Bounds on the spin states of a dimer of σ-, π- and δ-bonded ions with two electrons

The cluster has eight orbitals and two electrons, with model parameters in eV:
- ion A: orbitals σ, π, π′ and δ at ε = 0, with σ raised by 0.3; U = 2.5, J = 0.5
- ion B: orbitals σ, π, π′ and δ at ε = −2, with σ raised by 0.3; U = 2.5, J = 0.5
Each atom has Σ εᵢnᵢ + U Σ nᵢ↑nᵢ↓, plus Kanamori's (U − 5J/2)nᵢnⱼ − 2J Sᵢ·Sⱼ + J(c†ᵢ↑c†ᵢ↓cⱼ↓cⱼ↑ + h.c.) for each pair of its orbitals. The hopping −t Σσ (c†ᵢσ cⱼσ + h.c.) has t = 2 for A(σ)–B(σ); t = 1 for A(π)–B(π) and A(π′)–B(π′); t = 0.25 for A(δ)–B(δ).

E(S) is this finite model's lowest energy with total spin S, measured from −3 eV, the rounded minimum without hopping. Which spin is lowest, and how much of the Hilbert space does a proof need?

Bounds are rounded outwards (lower ones down, upper ones up, after a tiny safety margin that can shift even round values). Unless stated otherwise, differences and percentages come from the printed numbers, and those marked ≤ are rounded up.

Write n(s) for an atom with n electrons and spin s. The atomic multiplets used below are
- A: 0(0) at 0; 1(1/2) at 0 and 0.3; 2(1) at 1.3; 2(0) at 2, 2.411 and 4.189
- B: 0(0) at 0; 1(1/2) at −2 and −1.7; 2(1) at −2.7; 2(0) at −2, −1.589 and 0.189

Sort the states of spin S into classes by the multiplet on each atom. If a state's parts have lengths xₖ, then ⟨H⟩ ≥ Σ fₖxₖ² − 2Σ τₖₗxₖxₗ, where fₖ is class k's atomic energy and τₖₗ, for l < k, is the norm of the hopping between two classes. So this comparison matrix's lowest eigenvalue bounds E(S) from below. H also conserves the parity of the electron count in each of {A(σ), B(σ)}, {A(π), B(π)}, {A(π′), B(π′)} and {A(δ), B(δ)}, so each parity sector can have its own matrix, and E(S) is at least the least of their bounds. Numerically a lowest state lies in (even, even, even, even) for S = 0 and (odd, odd, even, even) for S = 1. There the matrix has eight classes for S = 0 and four classes for S = 1.

class | A B | f | τ to earlier rows, S = 0 | τ to earlier rows, S = 1 | x² at the bound, S = 1 | true weight
1 | 0(0) 2(1) | 0.3 | no such state | – | 0.516 | 0.516
2 | 0(0) 2(0) | 1 | – | no such state | – | –
3 | 1(1/2) 1(1/2) | 1 | 1.41 to 2 | no such state | – | –
4 | 1(1/2) 1(1/2) | −1.7 + 3 = 1.3 | no such state | 1.00 to 1 | 0.143 | 0.143
5 | 1(1/2) 1(1/2) | 0.3 − 2 + 3 = 1.3 | no such state | 2.00 to 1 | 0.295 | 0.295
6 | 0(0) 2(0) | 1.411 | 0.730 to 3 | no such state | – | –
7 | 1(1/2) 1(1/2) | 1.6 | 2.21 to 6 | no such state | – | –
8 | 0(0) 2(0) | 3.189 | 0.918 to 3, 1.76 to 7 | no such state | – | –
9 | 2(1) 0(0) | 4.3 | no such state | 2.00 to 4, 1.00 to 5 | 0.046 | 0.046
10 | 2(0) 0(0) | 5 | 1.41 to 3 | no such state | – | –
11 | 2(0) 0(0) | 5.411 | 0.730 to 3, 2.21 to 7 | no such state | – | –
12 | 2(0) 0(0) | 7.189 | 0.918 to 3, 1.76 to 7 | no such state | – | –

With their entries unrounded, the matrices' lowest eigenvalues are at least −2.1204 and −1.7393. Next, keep all states below a cut in f. Alone they give an upper bound. Keeping their coupling to the rest, whose own block is replaced by floors from its comparison matrix, gives a lower bound. For S = 1 the cuts keep 6, 22 and 28 of 28 states. The last row is a verified diagonalization, and the others took 0.1 s in all.

method | E(0) | E(1)
classes by charge alone | ≥ −2.419 | ≥ −2.145
classes by multiplet | ≥ −2.121 | ≥ −1.740
classes by multiplet and parity | ≥ −2.121 | ≥ −1.740
cut at 1 eV | ≥ −2.121 | [−1.740, 0.001]
cut at 3 eV | [−1.687, −0.936] | [−1.740, −1.491]
cut at 6 eV | [−1.687, −1.534] | [−1.740, −1.739]
all states | [−1.6869, −1.6868] | [−1.7393, −1.7392]

For S = 1 the multiplet bound in the sector shown is tight to 10⁻⁶ eV before rounding. The ground state is a triplet, and the singlet is 52.3 to 52.5 meV higher. Given its upper bound, the rows down to the cut at 3 eV already exclude the other spin shown. Comparing the bounds by multiplet and parity with each other would wrongly favour S = 0.

With every hopping scaled, the bound by multiplet and parity and a numerical eigenvector give these brackets.

factor | E(0) | E(1) | width/|E(1)|
0.25 | [0.550, 0.632] | [−0.11523, −0.11522] | ≤0.01%
0.5 | [−0.205, 0.051] | [−0.47977, −0.47976] | ≤0.01%
1.5 | [−4.185, −3.554] | [−3.10920, −3.10919] | ≤0.01%
2 | [−6.304, −5.474] | [−4.52817, −4.52816] | ≤0.01%